Bound states of a waveguide link with two leads

· A · · · · · ·
← B C D E · F ·
· · · G H I J K
L M N O · P · ·
· Q · R · S → ·

The lettered columns are 2, 2, 2, 3, 3, 2, 2 and 3 wide, and the rows, from the top, 2, 3, 2, 2 and 3 high. Each arrow continues its row or column to infinity. With hard walls, bound the eigenvalues λₙ of −∇² below the continuum.

Bounds are rounded outwards (lower ones down, upper ones up). Gaps and binding energies come from the printed numbers.

The leads are 3 wide, so the continuum's edge is π²/9 = 1.096623. Hersch's method gives each shared border its own number p, and adds p∫ψ² over that border to the energy on one side and −p∫ψ² on the other, which changes nothing in total. Each piece then separates into intervals with these Robin coefficients at their ends (∞ at walls), and λ₁ is at least the lowest piece's level. The table gives each interval's two coefficients and its ground state, with rounded constants and coordinates measured within the piece, and adds up the exact levels, each rounded down.

piece | x ends: ground state | y ends: ground state | level ≥
A | (∞, ∞): sin(πx/2) | (−1.4, ∞): sinh(1.39(2−y)) | 2.467 − 1.930 = 0.537
B | (0.75, −0.5): sinh(0.465x + 0.72) | (∞, 1.4): sin(0.863y) | −0.216 + 0.744 = 0.528
C | (0.5, −0.73): cosh(0.745x + 0.81) | (∞, ∞): sin(πy/3) | −0.555 + 1.096 = 0.541
D | (0.73, 0.06): sin(0.404x + 0.51) | (0.15, ∞): sin(0.605(3−y)) | 0.163 + 0.365 = 0.528
E | (−0.06, ∞): sin(0.482(3−x)) | (0.04, ∞): sin(0.548(3−y)) | 0.232 + 0.300 = 0.532
F | (∞, ∞): sin(πx/2) | (−1.39, ∞): sinh(1.39(3−y)) | 2.467 − 1.931 = 0.536
G | (∞, 0.31): sin(0.668x) | (0.5, −0.15): sin(0.284y + 0.52) | 0.446 + 0.080 = 0.526
H | (−0.31, 0.97): sinh(0.222(3−x) + 0.23) | (∞, −0.04): sin(0.759y) | −0.050 + 0.576 = 0.526
I | (−0.97, 0.97): exp(−0.97x) | (1.39, ∞): sin(1.21(2−y)) | −0.941 + 1.469 = 0.528
J | (−0.97, 1.39): sinh(0.963(2−x) + 0.85) | (∞, 1.39): sin(1.21y) | −0.927 + 1.469 = 0.542
K | (−1.39, ∞): sinh(1.39(3−x)) | (∞, ∞): sin(πy/2) | −1.931 + 2.467 = 0.536
L | (∞, −1.4): sinh(1.39x) | (∞, ∞): sin(πy/2) | −1.930 + 2.467 = 0.537
M | (1.4, −0.97): sinh(0.962x + 0.84) | (1.39, ∞): sin(1.21(2−y)) | −0.927 + 1.469 = 0.542
N | (0.97, −1.39): cosh(1.39x + 0.86) | (∞, ∞): sin(πy/2) | −1.938 + 2.467 = 0.529
O | (1.39, ∞): sin(0.862(3−x)) | (0.77, −0.5): sinh(0.462y + 0.69) | 0.743 − 0.214 = 0.529
P | (∞, ∞): sin(πx/2) | (0.82, −1.39): cosh(1.39y + 0.68) | 2.467 − 1.940 = 0.527
Q | (∞, ∞): sin(πx/2) | (∞, −1.39): sinh(1.39y) | 2.467 − 1.931 = 0.536
R | (∞, ∞): sin(πx/3) | (∞, −0.77): sinh(0.753y) | 1.096 − 0.568 = 0.528
S | (∞, 0.75): sin(1.09x) | (∞, −0.82): sinh(0.807y) | 1.182 − 0.652 = 0.530

The leads at B and S, with p = −0.75, have π²/9 − 0.75² ≥ 0.534. So λ₁ ≥ 0.526.

Cutting off a lead 1.5 widths down with a Robin wall of coefficient κ leaves a tail that costs at least its threshold minus κ². So λₙ is at least the smaller of that and the cut region's n-th level, which finite elements bound by Lehmann–Goerisch. The same functions, with tails that decay at the rate κ, give upper bounds. Binding is the edge minus the upper bound.

n | κ | lower | upper | binding/edge | gap/binding
1 | 0.7228 | 0.574026 | 0.574031 | 47.7% | 0.00096%
2 | 0.2258 | 1.04557 | 1.04562 | 4.65% | 0.098%

Neumann cuts at the arrows' tails leave level 3 at or above 1.103, so exactly two levels lie below the edge. The maps give the trial probabilities in percent (uncertified), with the sign of ψ, or ± where both signs matter.

n = 1, with under 1% in the leads:
 · <1  ·  ·  ·  ·  ·  ·
 · <1  2 36 24  · <1  ·
 ·  ·  · 22 13 <1 <1 <1
<1 <1 <1  3  · <1  ·  ·
 · <1  · <1  · <1  ·  ·

n = 2, with 32% in the leads:
  ·  +2   ·   ·   ·   ·   ·   ·
  · +36 +19  +6  −3   ·  <1   ·
  ·   ·   ·  <1  −2  <1  <1  <1
 <1  <1  <1  <1   ·  <1   ·   ·
  ·  <1   ·  <1   ·  <1   ·   ·